4-state Potts model on the trillium lattice, with J₁, J₂, J₃ and J₄

The infinite trillium lattice has sites (2,1,−1), (0,0,0), (−1,2,1), (1,−1,2), repeated with periods (4,0,0), (0,4,0) and (0,0,4), with metric R² = x² + y² + z². Each site has one of 4 colours s, and H = Σ J δ(sᵢ, sⱼ), counting each pair once, with couplings labelled by symmetry class.

class | R² | example | pairs per site
1 | 6 | (2,1,−1) to (0,0,0) | 3
2 | 14 | (0,0,0) to (3,2,1) | 6
3 | 16 | (0,0,0) to (4,0,0) | 3
4 | 22 | (0,0,0) to (−3,3,2) | 3

Bound the ground-state energy per site, E₀, for (J₁, J₂, J₃, J₄) = (6, −2, −1, 1), (12, −6, −6, 1), (−20, 6, −2, 1) and (−5, −2, 1, −1).

With spatial averages P = ⟨δ(sᵢ, sⱼ)⟩, the energy per site is E = 3J₁P₁ + 6J₂P₂ + 3J₃P₃ + 3J₄P₄. An inequality that holds in every state of a small cluster can be averaged over all the cluster's symmetry images. That makes it a linear constraint on these moments in any configuration, periodic or not. Below, a, b, c, … are the values on a cluster's sites, in order, and brackets give the classes of their pairs. Each step adds a constraint that the last optimum violates, and minimizes E again. The steps were picked from a wider search, with the final certificate known.

For (6, −2, −1, 1), E = 18P₁ − 12P₂ − 3P₃ + 3P₄. Term by term, E ≥ −15 at the moments (P₁, P₂, P₃, P₄) = (0, 1, 1, 0).
On the triangle a (0,0,0), b (3,2,1), c (1,3,2) [bc in class 1; ab, ac in 2], weights −1, 1, 1 give ⟨Σ N²⟩ = 3 + 2P₁ − 4P₂ ≥ 1, or L₁ = 1 + P₁ − 2P₂ ≥ 0. Here N is the total weight of the sites of one colour, and 4 integers with a given sum have the least Σ N² when as equal as possible. It was −1 at the last optimum; now linear programming gives E ≥ −9 at (0, 1/2, 1, 0).
On the triangle a (1,3,−2), b (0,0,0), c (4,0,0) [ab in 2; bc in 3; ac in 4], weights 1, −1, 1 give ⟨Σ N²⟩ = 3 − 2P₂ − 2P₃ + 2P₄ ≥ 1, or L₂ = 1 − P₂ − P₃ + P₄ ≥ 0. It was −1/2; now E ≥ −15/2 at (0, 1/2, 1, 1/2).
On the tetrahedron a (0,0,0), b (4,0,0), c (3,2,1), d (1,3,2) [bc, cd in 1; ac, ad in 2; ab in 3; bd in 4], weights −1, 1, 1, 1 give ⟨Σ N²⟩ = 4 + 4P₁ − 4P₂ − 2P₃ + 2P₄ ≥ 1+1, or L₃ = 1 + 2P₁ − 2P₂ − P₃ + P₄ ≥ 0. It was −1/2; now E ≥ −6 at (0, 1/2, 1, 1).
On the tetrahedron a (0,0,0), b (3,2,1), c (1,3,2), d (2,1,3) [bc, bd, cd in 1; ab, ac, ad in 2], weights −1, 1, 1, 1 give ⟨Σ N²⟩ = 4 + 6P₁ − 6P₂ ≥ 1+1, or L₄ = 1 + 3P₁ − 3P₂ ≥ 0. It was −1/2; now E ≥ −5 at (0, 1/3, 1, 2/3).
The certificate is E + 5 = 3L₃ + 2L₄ + 6P₁, in which no term is negative. From above, a search of periodic cells suggests colour 1 where 2x + y + z ≡ 0 mod 8; colour 2 for 4; colour 3 for 5, 7; otherwise colour 4 (8-site cell). Per cell 0 of 24, 16 of 48, 8 of 24 and 0 of 24 pairs are alike, and the moments are (0, 1/3, 1/3, 0), so E₀ = −5.
Relative to the ordering energy (a uniformly random configuration’s energy minus this one’s), 3/2 + 5 = 13/2, the gap went 154%, 62%, 38%, 15%, 0, and dropping one constraint reopens it to 15% (L₃) or 15% (L₄). The simpler choice of colour 1 where x ≡ 3 mod 4; colour 2 for 0; colour 3 for 1; otherwise colour 4 (4-site cell) has moments (0, 0, 1, 0), so the certificate's nonzero term is L₄ = 1, and it lies 2·1 = 2 above the lower bound.

For (12, −6, −6, 1), E = 36P₁ − 36P₂ − 18P₃ + 3P₄. With L₁ to L₄, E ≥ −28 at (0, 1/3, 1, 2/3).
On (0,0,0), (4,0,0), (3,2,1) [bc in 1; ac in 2; ab in 3], weights −1, 1, 1 give ⟨Σ N²⟩ = 3 + 2P₁ − 2P₂ − 2P₃ ≥ 1, or L₅ = 1 + P₁ − P₂ − P₃ ≥ 0. It was −1/3; now E ≥ −23 at (0, 1/3, 2/3, 1/3).
On a (0,0,0), b (4,0,0), c (3,2,1), d (1,−1,2), e (1,3,2) [ad, bc, ce in 1; ac, ae, bd, cd in 2; ab, de in 3; be in 4], weights −1, 1, 1, −1, 1 give ⟨Σ N²⟩ = 5 + 6P₁ − 8P₂ − 4P₃ + 2P₄ ≥ 1, or L₆ = 2 + 3P₁ − 4P₂ − 2P₃ + P₄ ≥ 0. It was −1/3; now E ≥ −22 at (0, 1/3, 2/3, 2/3).
The certificate is E + 22 = 4L₄ + 12L₅ + 3L₆ + 3P₁. Take colour 1 where z ≡ 0 mod 3; colour 2 for 1; otherwise colour 3 (12-site cell). Per cell 0 of 36, 24 of 72, 24 of 36 and 24 of 36 pairs are alike, which matches the optimum, so E₀ = −22.
Relative to the ordering energy, −15/4 + 22 = 73/4, the gap went 33%, 5.5%, 0, and dropping one constraint reopens it to 11% (L₄), 11% (L₅) or 5.5% (L₆). For general couplings the multipliers are J₃ − 2J₂ − 2J₄ on L₄, −3J₃ − 6J₄ on L₅, 3J₄ on L₆ and 3J₁ + 6J₂ + 3J₄ on P₁. Varying J₄ alone, the proof holds for 0 ≤ J₄ ≤ 3. Above 3 the structure is beaten by colour 1 where x ≡ 3 mod 4; colour 2 for 0; colour 3 for 1; otherwise colour 4 (4-site cell), with moments (0, 0, 1, 0).

For (−20, 6, −2, 1), E = −60P₁ + 36P₂ − 6P₃ + 3P₄. With L₁ to L₆, E ≥ −66 at (1, 0, 1, 0).
On (2,1,−1), (0,0,0), (−1,2,1) [ab, bc in 1; ac in 2], weights 1, −1, 1 give ⟨Σ N²⟩ = 3 − 4P₁ + 2P₂ ≥ 1, or L₇ = 1 − 2P₁ + P₂ ≥ 0. It was −1; now E ≥ −36 at (1/2, 0, 1, 0).
On the sites of L₅, weights 1, −1, 1 give ⟨Σ N²⟩ = 3 − 2P₁ + 2P₂ − 2P₃ ≥ 1, or L₈ = 1 − P₁ + P₂ − P₃ ≥ 0. It was −1/2; now E ≥ −33 at (1/2, 0, 1/2, 0).
On the tetrahedron a (2,1,−1), b (0,0,0), c (−1,2,1), d (1,−1,2) [ab, bc, bd in 1; ac, ad, cd in 2], weights 1, −1, 1, 1 give ⟨Σ N²⟩ = 4 − 6P₁ + 6P₂ ≥ 1+1, or L₉ = 1 − 3P₁ + 3P₂ ≥ 0. It was −1/2; now E ≥ −32 at (2/3, 1/3, 2/3, 0).
On (2,1,−1), (0,0,0), (−1,−2,1) [ab, bc in 1; ac in 4], weights 1, −1, 1 give ⟨Σ N²⟩ = 3 − 4P₁ + 2P₄ ≥ 1, or L₁₀ = 1 − 2P₁ + P₄ ≥ 0. It was −1/3; now E ≥ −31 at (2/3, 1/3, 2/3, 1/3).
On a (2,1,−1), b (0,0,0), c (−1,2,1), d (3,2,1), e (1,−1,2) [ab, ad, bc, be in 1; ac, ae, bd, ce, de in 2; cd in 3], weights 1, −1, 1, −1, 1 give ⟨Σ N²⟩ = 5 − 8P₁ + 6P₂ − 2P₃ ≥ 1, or L₁₁ = 2 − 4P₁ + 3P₂ − P₃ ≥ 0. It was −1/3; now E ≥ −29 at (2/3, 1/3, 1/3, 1/3).
On a (2,1,−1), b (0,0,0), c (4,0,0), d (3,2,1), e (1,−1,2), f (1,3,2), g (2,1,3), with [ab] for δ(a, b), add these lines, whose means follow the arrows:
  −2([ac] + [fg]) − 4([cd] + [df]) − 5([ad] + [dg]) − 7([ab] + [be] + [eg]) → −43P₁
  5([ae] + [bg]) + 4([af] + [cg]) + [bd] + [de] − 2([bf] + [ce]) → 16P₂
  4([bc] + [ef]) − [ag] → 7P₃
  2[cf] → 2P₄
Over 4⁷ states the least sum is −20, so L₁₂ = 20 − 43P₁ + 16P₂ + 7P₃ + 2P₄ ≥ 0. It was −1/3; now E ≥ −433/15 at (59/90, 29/90, 31/90, 14/45).
The certificate is E + 433/15 = (16/15)L₉ + (11/5)L₁₀ + (44/5)L₁₁ + (2/5)L₁₂. Take colour 1 where y − z ≡ 0, 1, 2 mod 12; colour 2 for 8, 9, 10; otherwise colour 3 (12-site cell). Per cell 24 of 36, 24 of 72, 12 of 36 and 18 of 36 pairs are alike, and the moments are (2/3, 1/3, 1/3, 1/2), so −433/15 ≤ E₀ ≤ −57/2. The gap, (11/5)·(1/6) = 11/30, comes from L₁₀ = 1/6. The search did not close it.
Relative to the ordering energy, −27/4 + 57/2 = 87/4, the gap went 172%, 34%, 21%, 16%, 11%, 2.3%, 1.7%, and dropping one constraint widens it to 3.5% (L₉), 5.1% (L₁₀), 11% (L₁₁) or 2.3% (L₁₂). The simpler choice of colour 1 everywhere has moments (1, 1, 1, 1), so the certificate's nonzero terms are L₉ = 1 and L₁₂ = 2, and it lies (16/15)·1 + (2/5)·2 = 28/15 above the lower bound.

For (−5, −2, 1, −1), E = −15P₁ − 12P₂ + 3P₃ − 3P₄. With L₁ to L₁₂, E ≥ −195/7 at (1, 1, 5/7, 1).
On (0,0,0), (4,0,0), (2,−3,3) [ab in 3; ac, bc in 4], weights 1, 1, −1 give ⟨Σ N²⟩ = 3 + 2P₃ − 4P₄ ≥ 1, or L₁₃ = 1 + P₃ − 2P₄ ≥ 0. It was −2/7; now E ≥ −27 at (1, 1, 1, 1).
The certificate is E + 27 = 3L₁₀ + 3L₁₃ + 9(1 − P₁) + 12(1 − P₂). Take colour 1 everywhere. Per cell 12 of 12, 24 of 24, 12 of 12 and 12 of 12 pairs are alike, which matches the optimum, so E₀ = −27.
Relative to the ordering energy, −27/4 + 27 = 81/4, the gap went 4.2%, 0, and dropping one constraint reopens it to 1.9% (L₁₀) or 4.2% (L₁₃). As P₄ = 1 + L₁₀ − 2(1 − P₁), and P₄ ≤ 1 always, any configuration within ε of E₀ has 1 − (2/9)ε ≤ P₄ ≤ 1.

The searches whose results were kept took 0.4 s.